Two strictly correlated electrons in a dot of 13 squares

In the continuous plane, the density ρ is constant on unit squares, listed with their lowest corners: A (0,0) 0.1, B (1,0) 0.1, C (2,0) 0.1, D (3,0) 0.1, E (1,1) 0.1, F (2,1) 0.15, G (3,1) 0.15, H (0,2) 0.15, J (1,2) 0.15, K (2,2) 0.2, L (3,2) 0.2, M (2,3) 0.25, P (3,3) 0.25. Pairs at distance d repel with w = 1/d. V is the least mean repulsion of any plan, a joint distribution of the 2 positions with density ρ.

Bounds on V are rounded outwards (lower ones down, upper ones up). Gaps come from the printed numbers.

With ∫rρ = (4.85, 4.3) and ∫r²ρ ≈ 25.63, the mean d² of a pair is at most about 2(25.63 − 42.01/2) = 9.25, which would need a fixed centre of mass. As w is falling and convex in d², V ≥ 0.328.

A plan on cell centres becomes a continuous one, with the same distances, when all particles slide together across their cells. This one gives V ≤ 0.390:
probability | cells | d² | repulsion, rounded
0.1 | AK | 8 | 0.354
0.1 | BK | 5 | 0.447
0.1 | CM | 9 | 0.333
0.1 | DM | 10 | 0.316
0.1 | EP | 8 | 0.354
0.15 | FP | 5 | 0.447
0.1 | GJ | 5 | 0.447
0.05 | GM | 5 | 0.447
0.15 | HL | 9 | 0.333
0.05 | JL | 4 | 0.500

For a lower bound, take any plan and round each coordinate up or down at random, independently and without bias, to a mesh of spacing h. That adds a variance of h²/6 on average, so if w″ ≤ κ the repulsion rises by at most κh²/6 for each pair and axis, or κh²/3 in all. Lowering 1/d to (3c² − d²)/(2c³) for d < c makes κ = 2/c³. Whatever the plan, each cell's weight goes equally to its corners, giving node occupations m. So for any potential u on the nodes, the rounded plan costs at least the mesh bound, Σmu + min(repulsion − Σu), minimized over all their configurations. For h = 1 and c = 2.8, with an optimal u rounded:
y = 0, x = 0, 1, 2, 3, 4: m = 0.025, 0.05, 0.05, 0.05, 0.025; u = 0, 0.042, 0.081, 0.09, 0.051
y = 1, x = 0, 1, 2, 3, 4: m = 0.025, 0.075, 0.1125, 0.125, 0.0625; u = 0.042, 0.118, 0.178, 0.195, 0.127
y = 2, x = 0, 1, 2, 3, 4: m = 0.0375, 0.1, 0.15, 0.175, 0.0875; u = 0.075, 0.157, 0.254, 0.249, 0.166
y = 3, x = 0, 1, 2, 3, 4: m = 0.0375, 0.075, 0.15, 0.225, 0.1125; u = 0.058, 0.141, 0.217, 0.227, 0.15
y = 4, x = 2, 3, 4: m = 0.0625, 0.125, 0.0625; u = 0.112, 0.129, 0.09
Rounded down, Σmu is 0.3308 and the minimum is 0.0082, with particles at (2, 0) and (3, 3).

Finer meshes, with upper bounds from sliding plans across cells of side h (the best of which stands for V in gap/V), give
h | nodes | c | mesh bound | κh²/3, rounded up | V ≥ | V ≤ | gap/V | time
1 | 23 | 2.8 | 0.339 | 0.031 | 0.308 | 0.390 | 23% | 0.02 s
1/2 | 71 | 2.6 | 0.3544 | 0.0095 | 0.3449 | 0.3692 | 6.7% | 0.03 s
1/3 | 145 | 2.6 | 0.3562 | 0.0043 | 0.3519 | 0.3655 | 3.7% | 0.06 s
1/4 | 245 | 2.5 | 0.3587 | 0.0027 | 0.3560 | 0.3644 | 2.3% | 0.1 s
1/6 | 523 | 2.4 | 0.3607 | 0.0014 | 0.3593 | 0.3635 | 1.2% | 0.5 s
1/8 | 905 | 2.4 | 0.3609 | 0.0008 | 0.3601 | 0.3633 | 0.88% | 1 s

Averages over the finest plan (uncertified):
one electron in | its partner's position | distance
A, around (0.5, 0.5) | (2.8, 2.5) | 3.1
B, around (1.5, 0.5) | (3.0, 3.1) | 3.0
C, around (2.5, 0.5) | (2.6, 3.4) | 2.9
D, around (3.5, 0.5) | (2.2, 2.8) | 2.7
E, around (1.5, 1.5) | (3.6, 3.2) | 2.8
F, around (2.5, 1.5) | (2.8, 3.8) | 2.6
G, around (3.5, 1.5) | (1.5, 3.0) | 2.6
H, around (0.5, 2.5) | (3.3, 2.1) | 2.8
J, around (1.5, 2.5) | (3.8, 2.1) | 2.6
K, around (2.5, 2.5) | (1.9, 0.9) | 2.9
L, around (3.5, 2.5) | (0.8, 1.9) | 2.9
M, around (2.5, 3.5) | (2.7, 0.9) | 2.8
P, around (3.5, 3.5) | (1.9, 1.5) | 2.7